Sums of squares for the XY Kondo necklace

Each cell n ∈ ℤ has two spins ½, with Pauli matrices (Xₙ, Yₙ, Zₙ) and (X′ₙ, Y′ₙ, Z′ₙ), and

H = Σₙ [XₙXₙ₊₁ + YₙYₙ₊₁ − 1.5 (XₙX′ₙ + YₙY′ₙ + ZₙZ′ₙ)].

Bound the ground-state energy per cell, e, by writing H as a constant plus squares.

Bounds are rounded outwards (lower ones down, upper ones up), but values after ≈ are rounded to the nearest. Gaps come from the printed numbers.

Term by term, e ≥ −6.5. Anticommuting terms do better: (X₁X₂ + Y₂Y₃ − 1.5Z₂Z′₂)² = 4.25, which leaves −1.5X₁X′₁ and −1.5Y₁Y′₁, so e ≥ −√4.25 − 1.5 − 1.5 ≥ −5.062.

A square A†A has a nonnegative mean, and a Pauli string's lies in [−1, 1]. Write ≃ for equality once summed over translates.
A = 3 + 2Y₁Y₂ + 2X₂X₃ has A†A = 17 + 12Y₁Y₂ + 12X₂X₃ ≃ 17 + 12X₁X₂ + 12Y₁Y₂.
B = 1 − X₁X′₁ − Y₁Y′₁ − Z₁Z′₁ has B†B = 4 − 4X₁X′₁ − 4Y₁Y′₁ − 4Z₁Z′₁.
The summand of H is then ≃ (1/12) A†A + (3/8) B†B − 35/12, so e ≥ −35/12 ≈ −2.9167.

A better choice:
C = 10 − 10X₁X′₁ − 10Y₁Y′₁ − 10Z₁Z′₁ − X′₁X₂ − Y′₁Y₂ + X₁X₂ + Y₁Y₂ has C†C = 404 − 402X₁X′₁ − 402Y₁Y′₁ − 400Z₁Z′₁ − 40X′₁X₂ − 40Y′₁Y₂ − 2Z′₁Z₂ + 40X₁X₂ + 40Y₁Y₂ − 2Z₁Z₂.
D = 10 + 3X′₁X₂ − 3Y₂Y′₂ − Z₂Z′₂ + 5X₁X₂ + 5Y₂Y₃ has D†D = 169 + 30X₁X′₁ + 60X′₁X₂ − 6X₂X′₂ − 60Y₂Y′₂ − 20Z₂Z′₂ − 30Y′₂Y₃ + 100X₁X₂ + 100Y₂Y₃ ≃ 169 + 24X₁X′₁ − 60Y₁Y′₁ − 20Z₁Z′₁ + 60X′₁X₂ − 30Y′₁Y₂ + 100X₁X₂ + 100Y₁Y₂.
E = 10 + 3Y′₁Y₂ − 3X₂X′₂ − Z₂Z′₂ + 5Y₁Y₂ + 5X₂X₃ has E†E = 169 + 30Y₁Y′₁ + 60Y′₁Y₂ − 60X₂X′₂ − 6Y₂Y′₂ − 20Z₂Z′₂ − 30X′₂X₃ + 100Y₁Y₂ + 100X₂X₃ ≃ 169 − 60X₁X′₁ + 24Y₁Y′₁ − 20Z₁Z′₁ − 30X′₁X₂ + 60Y′₁Y₂ + 100X₁X₂ + 100Y₁Y₂.
F = 1 − X₁X′₁ − Y₁Y′₁ − Z₁Z′₁ has F†F = 4 − 4X₁X′₁ − 4Y₁Y′₁ − 4Z₁Z′₁.
The summand of H is then ≃ (3/920) C†C + (1/230) D†D + (1/230) E†E + (1/184) F†F − 323/115 − (1/92) X₁X′₁ − (1/92) Y₁Y′₁ + (3/460) Z′₁Z₂ + (3/460) Z₁Z₂, so e ≥ −323/115 − 1/92 − 1/92 − 3/460 − 3/460 = −327/115 ≈ −2.8435.

Matrix-product states of bond dimension χ give e ≤ −2.613 (χ = 2), −2.651 (χ = 4) and −2.654 (χ = 8 to 32). From its unrounded means, the best has ⟨C†C⟩ = 5.05, ⟨D†D⟩ = 17, ⟨E†E⟩ = 17.56 and ⟨F†F⟩ = 0.074. With their weights these contribute 0.016 + 0.074 + 0.076 + 0.0004 = 0.1664 to its excess of about 0.189 over −327/115, and the leftover strings the rest. The best product state found has −2.500, which puts the correlation energy at about 0.154. Gaps to −2.654 below are fractions of that.

A semidefinite program finds the best squares built from all strings, of limited length, in a window of sites (ordered 1, 1′, 2, …), with leftover terms of H bounded by their size:

most factors | most sites spanned | window | strings | e ≥ | gap | time
1 | 1 | 4 | 13 | −6.5 | 25× | 0.01 s
1 | 1 | 12 | 37 | −6.5 | 25× | 0.01 s
2 | 2 | 4 | 40 | −3.053 | 259% | 0.01 s
2 | 2 | 10 | 112 | −2.834 | 117% | 0.06 s
2 | 3 | 6 | 100 | −2.755 | 66% | 0.05 s
3 | 3 | 4 | 112 | −3.053 | 259% | 0.03 s
3 | 3 | 6 | 208 | −2.746 | 60% | 0.2 s
2 | 3 | 10 | 184 | −2.709 | 36% | 0.4 s
3 | 3 | 8 | 304 | −2.711 | 37% | 1 s
3 | 4 | 6 | 397 | −2.745 | 59% | 0.6 s
4 | 4 | 6 | 640 | −2.745 | 59% | 2 s

So −2.709 ≤ e ≤ −2.654. The lower bound comes from the row (2, 3, 10), by a separate certificate that is not printed.

uncertified mean | best row's optimum | trial state
XₙXₙ₊₁ | −0.619 | −0.669
YₙYₙ₊₁ | −0.619 | −0.514
XₙX′ₙ | 0.474 | 0.599
YₙY′ₙ | 0.474 | 0.400
ZₙZ′ₙ | 0.031 | −0.018
X′ₙXₙ₊₁ | −0.536 | −0.623
Y′ₙYₙ₊₁ | −0.536 | −0.432
Z′ₙZₙ₊₁ | −0.167 | −0.125
ZₙZₙ₊₁ | −0.301 | −0.250